Exactly solvable pieces for the spin-1 Heisenberg model on the martini lattice with the short diagonals of its nonagons, J = (1, −1/2, 1/4, 1/2)

Spins 1 sit on the infinite martini lattice with the short diagonals of its nonagons. Its 2D cell has four sites (A, B1 to B3), and B1(0,1) is B1 shifted by (0,1) cells. Each cell's 15 bonds form four symmetry classes:
class 1, J₁ = 1: B1–B2, B1–B3, B2–B3 (making triangles)
class 2, J₂ = −1/2: A–B1(0,1), A–B2(1,0), A–B3 (making three-arm stars)
class 3, J₃ = 1/4: B1–B2(1,−1), B1–B3(0,−1), B2–B3(−1,0) (short diagonals, making triangles)
class 4, J₄ = 1/2: A–B1, A–B1(1,0), A–B2, A–B2(0,1), A–B3(1,0), A–B3(0,1) (short diagonals, making a connected net)
H = Σ J Sᵢ·Sⱼ counts each bond once, with ħ = 1. Bound the ground-state energy per site, e.

Decimal bounds are rounded outwards (lower ones down, upper ones up). Gaps and percentages come from the printed numbers.

Let cₖ be the mean of ⟨S·S⟩ over class k. The classes have 3/4, 3/4, 3/4 and 3/2 bonds per site, so e = (3/4)c₁ − (3/8)c₂ + (3/16)c₃ + (3/4)c₄. An operator inequality on a small piece, averaged over its symmetry copies, constrains c₁, c₂, c₃ and c₄ in any state. Minimizing e under such constraints gives a lower bound. A piece's sites are numbered as listed, and a sum of spins shares its letter with its quantum number.

Single bonds allow −2 ≤ c₁, c₂, c₃, c₄ ≤ 1, so e ≥ −15/4, with the optimum c = (−2, 1, −2, −2).

Stars.
(a) On the four-arm star {B1, A, B2, B3, A(−1,0)}, K = S₂+S₃+S₄+S₅ and T = S₁+K give S₁·K = (1/2)T(T+1) − (1/2)K(K+1) − 1, with minimum −5 at (K, T) = (4, 3) (next −4 at (3, 2), then −3 at (2, 1)). Its bonds 1–3, 1–4 (class 1) and 1–2, 1–5 (class 4) give 2c₁ + 2c₄ ≥ −5, which the last optimum's −8 violates.
(b) On the six-arm star {B1, A, B2, B3, A(−1,0), B3(0,−1), B2(1,−1)}, K = S₂+…+S₇ and T = S₁+K give S₁·K = (1/2)T(T+1) − (1/2)K(K+1) − 1, with minimum −7 at (K, T) = (6, 5) (next −6 at (5, 4), then −5 at (4, 3)). Its bonds 1–3, 1–4 (class 1), 1–6, 1–7 (class 3) and 1–2, 1–5 (class 4) give 2c₁ + 2c₃ + 2c₄ ≥ −7, which the last optimum's −12 violates.
By c₂ ≤ 1, (a) and (b), e = (3/8)(−c₂) + (9/32)(2c₁ + 2c₄) + (3/32)(2c₁ + 2c₃ + 2c₄) ≥ −3/8 − 45/32 − 21/32 = −39/16, now at c = (−4/3, 1, −1, −7/6).

Simplices.
(c) On the triangle {B1, B3(0,−1), B2(1,−1)}, T = S₁+S₂+S₃ gives S₁·S₂ + S₁·S₃ + S₂·S₃ = (1/2)T(T+1) − 3, with minimum −3 at T = 0 (next −2 at 1, then 0 at 2). Its three bonds of class 3 give 3c₃ ≥ −3, which the last optimum's −3 just meets.
(d) The triangle {B1, B2, B3} has the levels of (c). Its three bonds of class 1 give 3c₁ ≥ −3, which the last optimum's −4 violates.
(e) The triangle {A, B1, B2} has the levels of (c). Its bonds 2–3 (class 1) and 1–2, 1–3 (class 4) give c₁ + 2c₄ ≥ −3, which the last optimum's −11/3 violates.
By c₂ ≤ 1, (c), (d) and (e), e = (3/8)(−c₂) + (1/16)(3c₃) + (1/8)(3c₁) + (3/8)(c₁ + 2c₄) ≥ −3/8 − 3/16 − 3/8 − 9/8 = −33/16, now at c = (−1, 1, −1, −1).

Complete multipartite pieces gain nothing, as c = (−1, 1, −1, −1) still satisfies all 12 inequalities kept for these pieces, which aren't listed here.

Pieces with weighted inner bonds.
(f) On the tetrahedron {A, B3, B1(0,1), B2(1,0)}, K = S₂+S₃+S₄ and T = S₁+K give −2S₁·K + S₂·S₃ + S₂·S₄ + S₃·S₄ = −T(T+1) + (3/2)K(K+1) − 1, with minimum −4 at (K, T) = (1, 2) and (2, 3) (next −3 at (0, 1) and (3, 4), then 0 at (1, 1)). Its bonds 1–2, 1–3, 1–4 (class 2) and 2–3, 2–4, 3–4 (class 3), counted with their weights, give −6c₂ + 3c₃ ≥ −4, which the last optimum's −9 violates.
(g) On the tetrahedron {A, B3, B1(0,1), B2(1,0)}, K = S₂+S₃+S₄ and T = S₁+K give −3S₁·K + S₂·S₃ + S₂·S₄ + S₃·S₄ = −(3/2)T(T+1) + 2K(K+1), with minimum −6 at (K, T) = (2, 3) and (3, 4) (next −5 at (1, 2), then −3 at (0, 1)). Its bonds 1–2, 1–3, 1–4 (class 2) and 2–3, 2–4, 3–4 (class 3), counted with their weights, give −9c₂ + 3c₃ ≥ −6, which the last optimum's −12 violates.
(h) On the 6-site piece {A, A(1,0), A(1,−1), B1(1,0), B2(1,0), B3(1,0)}, K = S₁+S₂+S₃, L = S₄+S₅+S₆ and T = K+L give K·L + 4(S₄·S₅ + S₄·S₆ + S₅·S₆) = (1/2)T(T+1) + (3/2)L(L+1) − (1/2)K(K+1) − 12, with minimum −12 at (K, L, T) = (0, 0, 0), (1, 0, 1), (2, 0, 2), (3, 0, 3) and (3, 1, 2) (next −11 at (2, 1, 1)). Its three class-1, three class-2 and six class-4 bonds, counted with their weights, give 12c₁ + 3c₂ + 6c₄ ≥ −12, which the last optimum's −15 violates.
(i) On the three-triangle windmill {A, B1, B2, B1(1,0), B3(1,0), B2(0,1), B3(0,1)}, K = S₂+S₃, L = S₄+S₅, M = S₆+S₇, N = K+L+M and T = S₁+N give 2S₁·N + S₆·S₇ + S₄·S₅ + S₂·S₃ = T(T+1) − N(N+1) + (1/2)M(M+1) + (1/2)L(L+1) + (1/2)K(K+1) − 8, with minimum −11 at (K, L, M, N, T) = (1, 1, 1, 3, 2), (1, 1, 2, 4, 3), (1, 2, 2, 5, 4) and (2, 2, 2, 6, 5) (next −10), up to swapping like groups of sites. Its bonds 2–3, 4–5, 6–7 (class 1) and 1–2, 1–3, 1–4, 1–5, 1–6, 1–7 (class 4), counted with their weights, give 3c₁ + 12c₄ ≥ −11, which the last optimum's −15 violates.
By (f), (g), (h) and (i), e = (1/112)(−6c₂ + 3c₃) + (3/56)(−9c₂ + 3c₃) + (3/56)(12c₁ + 3c₂ + 6c₄) + (1/28)(3c₁ + 12c₄) ≥ −1/28 − 9/28 − 9/14 − 11/28 = −39/28, now at c = (−17/21, 2/3, 0, −5/7).

Trial states give upper bounds.
Point the spins in a plane, with A at 0°, B1 at 120°, B2 at 240°, B3 at 0°, and turn them by 120° and 240° per cell along the two axes. Then c₁ = cos 120°, c₂ = cos 0°, c₃ = cos 0° and c₄ = cos 120°, so e ≤ −15/16 = −0.9375.
Put B2 down and A, B1 and B3 up, reversing with each step along the first axis. Then 2 of 3, 0 of 3, 0 of 3 and 4 of 6 bonds are antiparallel, so c = (−1/3, 1, 1, −1/3) and e ≤ −11/16 = −0.6875.
On each antiparallel bond, with i up and j down, now apply exp(−2iθ SˣᵢSʸⱼ), and write s = sin θ, u = cos θ. These gates commute, and a partner of spin S shortens a site's mean spin by u^(2S). Summing 2S over a site's partners gives m = 8 (A, B2) and 4 (B1, B3). With g = uᵐ⁻¹, a gated bond's ⟨S·S⟩ is multiplied by gᵢgⱼ + s(gᵢ + gⱼ), and any other's by u^(2S) for each partner that its ends don't share:
  c₁ = 1/3 − (2/3)u¹⁰ − (2/3)su³ − (2/3)su⁷
  c₂ = u⁸
  c₃ = (1/3)u⁸ + (2/3)u¹²
  c₄ = (1/3)u⁸ − (1/3)u¹⁰ − (1/3)u¹⁴ − (1/3)su³ − su⁷
At s = 0.17, c ≈ (−0.4531, 0.8893, 0.8555, −0.4706) and e ≤ −0.8658.
Or isolate the two-arm star {B2(0,1), A, A(0,1)}, the triangle {B1, B2, B3} and the bond {B1(0,1), B3(0,1)}, repeated by (1,0) and (1,−2). Rotation-averaged ground states make all other bonds vanish. On {B2(0,1), A, A(0,1)}, K = S₂+S₃ and T = S₁+K give (1/2)S₁·K = (1/4)T(T+1) − (1/4)K(K+1) − 1/2, with minimum −3/2 at (K, T) = (2, 1). On {B1, B2, B3}, the levels are those of (c). So e ≤ (−3/2 − 3 − 2)/8 = −13/16 = −0.8125.

Each row keeps the pieces above it, except in the last column. Gaps run from the exact fractions above to the −15/16 of the coplanar state, relative to its magnitude.
pieces added | inequalities kept for these pieces (the strongest for each left side) | e ≥ | gap | e ≥ from these and single bonds
single bonds | 8 | −3.7500 | 300% | −3.7500
stars | 40 | −2.4375 | 160% | −2.4375
simplices | 7 | −2.0625 | 120% | −2.0625
complete multipartite pieces | 12 | −2.0625 | 120% | −3.0000
pieces with weighted inner bonds | 648 | −1.3929 | 49% | −1.3929
The last column also rests on:
  2c₁ + 2c₄ ≥ −6, from equal weights on the square {A, B3, B1, B2} (opposite corners first)
  for complete multipartite pieces, e = (3/8)(−c₂) + (3/16)c₃ + (3/8)(2c₁ + 2c₄) ≥ −3/8 − 3/8 − 9/4 = −3
Of the inequalities kept in all rows together, 697 aren't printed above, as no bound in the table needs them.

So −1.3929 ≤ e ≤ −0.9375. The coplanar state, with c = (−1/2, 1, 1, −1/2), leaves slack 1 in (f), 0 in (g), 6 in (h) and 7/2 in (i). Multiplied by 1/112, 3/56, 3/56 and 1/28, that is 2%, 0%, 71% and 27% of the gap of 51/112. With e ≤ −15/16, single bonds and the lettered inequalities force −1.000 ≤ c₁ ≤ 0.000; c₂ ≥ −0.534; c₃ ≥ −1.000; −0.917 ≤ c₄ ≤ 0.084.

Varying J₄ alone needs no new inequality. The bound is then a broken line:
J₄ | optimal c | e ≥
0 to 1/4 | (−1, 2/3, 0, −1/3) | −1 − (1/2)J₄
1/4 to 2 | (−17/21, 2/3, 0, −5/7) | −6/7 − (15/14)J₄